Bose–Hubbard model on the body-centred cubic lattice at filling 3

Each site of the infinite body-centred cubic lattice holds any number of bosons, n = b†b. A site has 8 neighbours.
H = −Σ_⟨ij⟩ K_ij + Σ u_i, with K_ij = b_i†b_j + h.c. and u = 10n(n − 1).
Bound e, the lowest energy per site at mean density ⟨n⟩ = 3.

Bounds and percentage ranges are rounded outwards (lower ends down, upper ends up). Gaps and other percentages come from the printed numbers.

Anderson's bound writes H as a sum of overlapping cluster Hamiltonians h, each at least its lowest level. A chemical potential handles the density: replacing u by v = u − 40n shifts e by −120. Each h conserves N = Σ n, so small N can be diagonalized (levels at or near the minimum are rounded down, to certified floors). For the tail of large N, h is bounded by a sum of one-site floors, since ±K_ij ≤ n_i + n_j.
A bond has h = −K₁₂ + (1/8)(v₁ + v₂). On |3, 3⟩, |4, 2⟩, |5, 1⟩, |6, 0⟩ (symmetrized) it is [−15, −2√6, 0, 0; −2√6, −25/2, −√10, 0; 0, −√10, −5, −√6; 0, 0, −√6, 15/2]. For N = 0…7 the lowest levels are 0, −6, −11.108, −14.905, −17.541, −18.924, −19.0897, −18.012. For whole n the floor is 1.25n² − 7.25n ≥ 2n − 17 on each end, so h ≥ 2N − 34, which is at least −18 from N = 8 on. So e ≥ 120 + 4 × (−19.0897) ≥ 43.641.

For the star of bonds around a site, let h be 0.35u − 14.5n at the centre, plus the mean of 0.65u − 27.1n − 4K over its 8 neighbours. For N = 0…28 the lowest levels are 0, −14.677, −22.848, −27.784, −32.258, −36.454, −40.436, −44.229, −47.844, −51.278, −54.518, −57.546, −60.353, −62.941, −65.322, −67.504, −69.493, −71.288, −72.886, −74.283, −75.475, −76.462, −77.246, −77.831, −78.219, −78.4111, −78.406, −78.202, −77.797, and none is below −77.192 from there to N = 35. For whole n the floor is 3.5n² − 22n ≥ 2.5n − 42 on the centre and 0.8125n² − 4.7n ≥ 2.5n − 15.8 on each of 8 tips, so h ≥ 2.5N − 168.4, which is at least −78.4 from N = 36 on. The stars add up to H with u replaced by u − 41.6n, so e ≥ 124.8 − 78.4111 ≥ 46.388.

Trial states bound e from above. The best Gutzwiller product of one-site states that was found has probabilities P(0), P(1), … ≈ <0.001, 0.021, 0.239, 0.490, 0.219, 0.029, 0.002, <0.001, … with |⟨b⟩| = 1.55. From its unrounded amplitudes, on-site energy 66.757 and hopping −19.126 give e ≤ 47.631. Products of clusters of 2 sites, holding 1/8 of the bonds, give 47.606. Those of 4 sites, holding 1/4 of the bonds, give 47.579.

In the table, a cluster's bonds first have equal weights within a class, each with its share of its ends. Then each u, n and bond gets its own weight. The chemical potential is optimized for every entry. Sectors up to the listed N are certified one by one, on symmetric states, which hold the lowest level by Perron–Frobenius. An asterisk means that the tail's floor is reached, so a higher N could do better. Gaps from the reweighted bounds to 47.579 are relative to T = 19.2, the size of the hopping energy in the cluster product.
clusters | sites | N ≤ | states in the largest sector | e ≥ (equal) | e ≥ (reweighted) | gap | seconds
bonds | 2 | 24 | 13 | 43.641 | 43.641 | 21% | 0.07
4-rings | 4, 4 | 16 | 145 | 45.660 | 45.660 | 10% | 0.3
stars | 9 | 35 | 34713 | 45.578* | 46.406* | 6.1% | 17

For the stars, leaving the weights of n or of u unoptimized gives 46.234 or 46.078. With all weights free, also making equivalent sites agree on every P(n) up to n = 6 gives 46.514. Thus 46.514 ≤ e ≤ 47.579, and the Gutzwiller bound is too high by 0.27% to 5.9% of T.

With the hopping scaled by s, using reweighted 4-rings:
s | e ≥ | Gutzwiller e ≤ | its largest |⟨b⟩|
1/4 | 58.706 | 59.678 | 1.00
1/2 | 55.118 | 56.485 | 1.39
3/4 | 50.580 | 52.269 | 1.49
5/4 | 40.525 | 42.741 | 1.58
3/2 | 35.248 | 37.678 | 1.60
2 | 24.405 | 27.198 | 1.63
As e is concave in s, the true hopping energy at s = 1 is at least (24.405 − 47.579)/1 = −23.174 and at most (47.579 − 55.118)/0.5 = −15.078.